The ground-state spin of Cr₈Fe₂ as a 10-site fragment of the face-centred cubic lattice

Sites 1, 2 are Fe³⁺ (s = 5/2); sites 3…10 are Cr³⁺ (s = 3/2). H = Σ J Sᵢ·Sⱼ over 18 bonds (model values, cm⁻¹):
J = 20 on 1–3, 2–6
J = 8 on 3–5, 3–7, 3–9, 4–5, 4–6, 4–7, 4–8, 4–10, 5–7, 5–9, 5–10, 6–8, 6–10, 7–9, 7–10, 8–10
Without diagonalizing, which total spin from 0 to 17 has the least energy E(S)? M is the total Sᶻ.

Bounds are rounded outwards (lower ones down, upper ones up). Differences and the percentage come from the printed bounds.

Lieb–Mattis fails on the loop 3–5–7–3, with its 3 antiferromagnetic bonds. A best collinear state turns 2, 3, 4, 9, 10 down and frustrates 3–9, 4–10, 5–7, 6–8, for an energy −438 + 2×72 = −294 and |M| = 0.

S(A) sums the spins on the sites A, and a ⊗ b → c gives the sizes of two spins and of their sum. In a coupled state Sᵢ acts as gᵢS(A) (projection theorem), with g = 1 at first. Joining A to B adds the energy K times the product S(A)·S(B), where K = Σ J gᵢgⱼ over the bonds between them:
  Align S(4,10) to 3: g = 1/2, inner bonds 8×2.25 = 18.
  Align S(5,7,8) to 9/2: g = 1/3, inner bonds 8×2.25 = 18.
  S₁ with S₃, 5/2 ⊗ 3/2 → 1: product (2 − 8.75 − 3.75)/2 = −5.25, K = 20, energy −105; g scales by (8.75 − 5.25)/2 = 7/4 and −3/4.
  S₂ with S₆, 5/2 ⊗ 3/2 → 1: product (2 − 8.75 − 3.75)/2 = −5.25, K = 20, energy −105; g scales by (8.75 − 5.25)/2 = 7/4 and −3/4.
  S(5,7,8) with S₉, 9/2 ⊗ 3/2 → 3: product (12 − 24.75 − 3.75)/2 = −8.25, K = 2×8×(1/3) = 16/3, energy −44; g scales by (24.75 − 8.25)/12 = 11/8 and −3/8.
  S(2,6) with S(4,10), 1 ⊗ 3 → 4: product (20 − 2 − 12)/2 = 3, K = 2×8×(−3/4)×(1/2) = −6, energy −18; g scales by (2 + 3)/20 = 1/4 and 3/4.
  S(1,3) with S(5,7,8,9), 1 ⊗ 3 → 4: product (20 − 2 − 12)/2 = 3, K = 2×8×(−3/4)×(11/24) + 8×(−3/4)×(−3/8) = −3.25, energy −9.75; g scales by (2 + 3)/20 = 1/4 and 3/4.
  S(1,3,5,7,8,9) with S(2,4,6,10), 4 ⊗ 4 → 0: product (0 − 20 − 20)/2 = −20, K = 6×8×(11/32)×(3/8) + 8×(−3/16)×(11/32) = 363/64, energy −113.4375.
So min E ≤ 2×18 − 2×105 − 44 − 18 − 9.75 − 113.4375 = −359.1875, with S = 0. A matrix-product state certifies E(0) ≤ −373.13. Any sector with a lower bound above that is out.

Split H − 42M into solvable pieces, whose minima add up to a lower bound. M′ is a piece's own M:
  16 S₁·S₃ − 30M′ is least at 5/2 ⊗ 3/2 → 1: 16×(−5.25) − 30×1 = −114; likewise S₂·S₆
  4 S₄·S₈ − 12M′ is least at 3/2 ⊗ 3/2 → 2: 4×(−0.75) − 12×2 = −27; likewise S₅·S₉, S₇·S₉ and S₈·S₁₀
  4 S₃·S(1,5,7) is least at 3/2 ⊗ 11/2 → 4: 4×(−9.75) = −39; likewise S₆·S(2,4,10)
  2 S(3,5,9)² − 6M′ is least at spin 1/2: 2×0.75 − 6×(1/2) = −1.5; likewise S(3,7,9)², S(4,6,8)² and S(6,8,10)²
  4 S(4,5,7,10)² − 24M′ is least at spin 2: 4×6 − 24×2 = −24
Bonds in several pieces get their full J: 16 + 4 = 20 on 1–3; 2×4 = 8 on 3–5, 3–9, 4–8 (and bonds equivalent by symmetry). The pieces' fields total 30 on 1, 2; 30 + 2×6 = 42 on 3, 6; 24 + 12 + 6 = 42 on 4, 5, 7, 10; 2×12 + 2×6 = 36 on 8, 9. The field missing on single spins costs at most 2×12×(5/2) + 2×6×(3/2) = 78. Subtract the squares' s(s+1) terms, 150. The sum is −2×114 − 4×27 − 2×39 − 4×1.5 − 24 − 78 − 150 = −672, so at M = S, E(S) ≥ −672 + 42S. That reaches −373.13 at S ≈ 7.12, and excludes S ≥ 8.

A moment bound minimizes ⟨H⟩ requiring only ⟨O†O⟩ ≥ 0 for spin polynomials O of a given degree (at degree 3, scalars and vectors on connected sites), and that S² acts as S(S+1) in the moments used. Optimality adds two facts about a sector's lowest state: ⟨[H, Sᵢ·Sⱼ×Sₖ]⟩ = 0, and ⟨[O, [H, O]]⟩ ≥ 0 for O = Σ c Sᵢ·Sⱼ. Certified bounds on E(S) (costs are for S = 0), with a dash where one wasn't run:
S | multiplets | degree 1 (17 moments, <0.1 s) ≥ | degree 2 (290, 0.2 s) ≥ | + optimality (290, 0.4 s) ≥ | + degree 3 (1058, 2 s) ≥ | trial ≤
0 | 6664 | −469.13 | −374.52 | −374.21 | −373.26 | −373.13
1 | 18,920 | −469.04 | −374.23 | −373.91 | −372.77 | −372.32
2 | 28,231 | −468.37 | −373.19 | −372.84 | – | –
3 | 33,439 | −466.37 | −370.87 | – | – | –
4 | 34,321 | −462.04 | −365.66 | – | – | –
5 | 31,529 | −454.18 | −355.42 | – | – | –
6 | 26,292 | −441.43 | −338.52 | – | – | –
7 | 20,020 | −422.55 | −314.16 | – | – | –
The spins not listed are already excluded.

Degree 1 removes none; degree 2 removes S = 3 to 7; optimality removes S = 2; degree 3 removes S = 1. E(0) is enclosed to 0.13 cm⁻¹ (0.035% of 373.13). So the ground state has S = 0, as the collinear state suggests. The lowest level of another spin lies between −372.84 + 373.13 = 0.29 and −372.32 + 373.26 = 0.94 cm⁻¹ higher.

Uncertified, symmetrized ⟨Sᵢ·Sⱼ⟩ at S = 0 in the last relaxation (trial state in brackets), for one bond of each symmetry class: −5.11 (−5.12) on 1–3, −1.74 (−1.74) on 3–5, 1.37 (1.40) on 3–9, −2.56 (−2.56) on 4–5, −2.78 (−2.79) on 4–8, 2.25 (2.25) on 4–10.